Order of two Bloch levels at H in a body-centred cubic lattice with space group I23

A particle in the infinite continuum has H = −∇² + V, with

V = 0.3 C₁ − 0.2 C₂
C₁ = cos 2x + cos 2y + cos 2z
C₂ = sin 3x sin y sin 2z + cyclic

Lengths are in units of a/2π and energies of (2πħ/a)²/2m, for a cube of side a. Reciprocal vectors G = (h, j, l) have integer entries with h + j + l even, and |G|² = h² + j² + l².

At Bloch vector k = (1, 0, 0), sector A is even under (x, y, z) → (−x, y, −z) and (−z, −x, y). Sector B is even under (−x, −y, z), and odd under (x, −y, −z). Bound their lowest levels, E_A and E_B, and Δ = E_B − E_A. “+ cyclic” adds the two images, under x → y → z → x, of all the terms before it in its sum.

Bounds and percentage ranges are rounded outwards (lower limits down, upper ones up), and each term in a sum's upper bound is rounded up. Percentages, and bounds on Δ for this V, come from the printed numbers.

Term by term V ≥ −(0.3×3 + 0.2×3) = −1.5, and subdividing the cell proves V ≥ v = −1.03.

Sector A has symmetrized waves of kinetic energy 1, 3, 3, …, of which nine are needed.

function | kinetic energy t | mean square
f₁ = cos x + cos y + cos z | 1 | 3/2
f₂ = cos(2x + y) + cos(2x − y) + cyclic | 5 | 3
f₃ = cos(2x + z) + cos(2x − z) + cyclic | 5 | 3
f₄ = cos 3x + cos 3y + cos 3z | 9 | 3/2
f₅ = sin 2x sin 2y sin z + cyclic | 9 | 3/8
f₆ = sin 3x sin y sin z + cyclic | 11 | 3/8
f₇ = sin 3x sin 2y sin 2z + cyclic | 17 | 3/8
f₈ = sin 3x sin 3y sin z + cyclic | 19 | 3/8
f₉ = sin 4x sin y sin 2z + cyclic | 21 | 3/8

C₁f₁ = (1/2) f₁ + (1/2) f₂ + (1/2) f₃ + (1/2) f₄
C₂f₁ = (1/2) f₅ + (1/2) f₆ + (1/2) f₇ + (1/2) f₈ + (1/2) f₉
Vf₁ = 0.15 f₁ + 0.15 f₂ + 0.15 f₃ + 0.15 f₄ − 0.1 f₅ − 0.1 f₆ − 0.1 f₇ − 0.1 f₈ − 0.1 f₉

So f₁ has energy θ = 1 + 0.15 = 1.15, and squared couplings (after normalization) w₂ = 0.15²×2 = 0.045, w₃ = 0.15²×2 = 0.045, w₄ = 0.15² = 0.0225, w₅ = 0.1²/4 = 0.0025, w₆ = 0.1²/4 = 0.0025, w₇ = 0.1²/4 = 0.0025, w₈ = 0.1²/4 = 0.0025 and w₉ = 0.1²/4 = 0.0025. Orthogonal to f₁, H ≥ t + v ≥ 3 − 1.03 = 1.97. By the Schur complement, any E below 1.97 with Σ w/(t + v − E) ≤ θ − E is a lower bound. At E = 1.113 the sum is 0.09/2.857 + 0.025/6.857 + 0.0025/8.857 + 0.0025/14.857 + 0.0025/16.857 + 0.0025/18.857 ≤ 0.0316 + 0.0037 + 0.0003 + 0.0002 + 0.0002 + 0.0002 = 0.0362, and θ − E = 0.037, so E_A ≥ 1.113. Temple's inequality, with variance Σw = 0.125 and the second level at least 1.97, gives 1.15 − 0.125/0.82 ≥ 0.997. V averages 0.15 in f₂, so f₁ + u f₂ has energy (1.15 + 0.6 u + 10.3 u²)/(1 + 2 u²), and u = −0.037 gives E_A ≤ 1.139.

Sector B starts at t = 1, 3, 3, …, of which ten are needed.

function | t | mean square
g₁ = sin z | 1 | 1/2
g₂ = cos 2x sin z | 5 | 1/4
g₃ = cos 2y sin z | 5 | 1/4
g₄ = sin x sin 2y cos 2z | 9 | 1/8
g₅ = sin 3z | 9 | 1/2
g₆ = sin 3x sin y cos z | 11 | 1/8
g₇ = sin 2x sin 3y | 13 | 1/4
g₈ = sin 2x sin 3y cos 2z | 17 | 1/8
g₉ = sin 3x sin y cos 3z | 19 | 1/8
g₁₀ = sin x sin 2y cos 4z | 21 | 1/8

C₁g₁ = −(1/2) g₁ + g₂ + g₃ + (1/2) g₅
C₂g₁ = (1/2) g₄ + (1/2) g₆ + (1/2) g₇ − (1/2) g₈ − (1/2) g₉ − (1/2) g₁₀
Vg₁ = −0.15 g₁ + 0.3 g₂ + 0.3 g₃ − 0.1 g₄ + 0.15 g₅ − 0.1 g₆ − 0.1 g₇ + 0.1 g₈ + 0.1 g₉ + 0.1 g₁₀

Here θ = 1 − 0.15 = 0.85, and w₂ = 0.3²/2 = 0.045, w₃ = 0.3²/2 = 0.045, w₄ = 0.1²/4 = 0.0025, w₅ = 0.15² = 0.0225, w₆ = 0.1²/4 = 0.0025, w₇ = 0.1²/2 = 0.005, w₈ = 0.1²/4 = 0.0025, w₉ = 0.1²/4 = 0.0025 and w₁₀ = 0.1²/4 = 0.0025. E must stay below 3 − 1.03 = 1.97. At E = 0.816 the sum is 0.09/3.154 + 0.025/7.154 + 0.0025/9.154 + 0.005/11.154 + 0.0025/15.154 + 0.0025/17.154 + 0.0025/19.154 ≤ 0.0286 + 0.0035 + 0.0003 + 0.0005 + 0.0002 + 0.0002 + 0.0002 = 0.0335, and θ − E = 0.034, so E_B ≥ 0.816. Temple's inequality, with variance Σw = 0.13, gives 0.85 − 0.13/1.12 ≥ 0.733. V averages −0.15 in g₂, so g₁ + u g₂ has energy (0.85 + 0.3 u + 2.425 u²)/(1 + 0.5 u²), and u = −0.075 gives E_B ≤ 0.839.

So far −0.323 ≤ Δ ≤ −0.274, which already puts B lower. Now let P project on a sector's n functions of least kinetic energy, listed above or not. Ritz's upper bound ignores the rest. Schur's lower bound keeps the couplings to them, but lowers V to −1.03 among them. Aronszajn's lowers W = V + 1.03 ≥ 0 to WP(PWP)⁻¹PW, and also bounds the second level, which Temple's inequality needs.

sector | n | Ritz (upper) | Schur | Aronszajn | Temple | (upper − best lower)/splitting | time
A | 1 | 1.150 | 1.114 | 1.115 | 0.997 | 12% | 4 ms
A | 3 | 1.150 | 1.114 | 1.115 | 1.059 | 12% | 4 ms
A | 8 | 1.12440 | 1.12361 | 1.12362 | 1.11697 | 0.26% | 5 ms
A | 18 | 1.12381 | 1.12366 | 1.12366 | 1.12192 | 0.050% | 6 ms
A | 43 | 1.12367281 | 1.12367274 | 1.12367274 | 1.12367097 | 2.3×10⁻⁵% | 11 ms
B | 1 | 0.850 | 0.816 | 0.817 | 0.733 | 11% | 4 ms
B | 3 | 0.850 | 0.816 | 0.818 | 0.784 | 11% | 5 ms
B | 9 | 0.8277 | 0.8228 | 0.8228 | 0.8070 | 1.6% | 6 ms
B | 22 | 0.82424 | 0.82327 | 0.82327 | 0.81749 | 0.32% | 10 ms
B | 58 | 0.8233314 | 0.8233283 | 0.8233283 | 0.8232908 | 0.0010% | 26 ms

Hence −0.30034451 ≤ Δ ≤ −0.30034134, and B is lower. Among all the levels at this k (uncertified), E_B is shared by bands 1 to 3.

First-order perturbation theory gives Δ = −0.3. Second order gives 1.15 − 0.09/4 − 0.025/8 − 0.0025/10 − 0.0025/16 − 0.0025/18 − 0.0025/20 ≈ 1.123705 for A, which is provably too high, by about 0.011% of |Δ|. For B it gives 0.85 − 0.09/4 − 0.025/8 − 0.0025/10 − 0.005/12 − 0.0025/16 − 0.0025/18 − 0.0025/20 ≈ 0.823288, which is provably too low, by 0.013% to 0.015% of |Δ|.

With λV in place of V, the two unrounded second-order sums predict Δ ≈ −0.3 λ − 0.0004167 λ².

λ | predicted | certified Δ
−1 | 0.300 | [0.299, 0.300]
0.25 | −0.0750 | [−0.0751, −0.0750]
0.5 | −0.150 | [−0.151, −0.150]
1 | −0.300 | [−0.301, −0.300]
2 | −0.602 | [−0.601, −0.600]
4 | −1.21 | [−1.02, −1.01]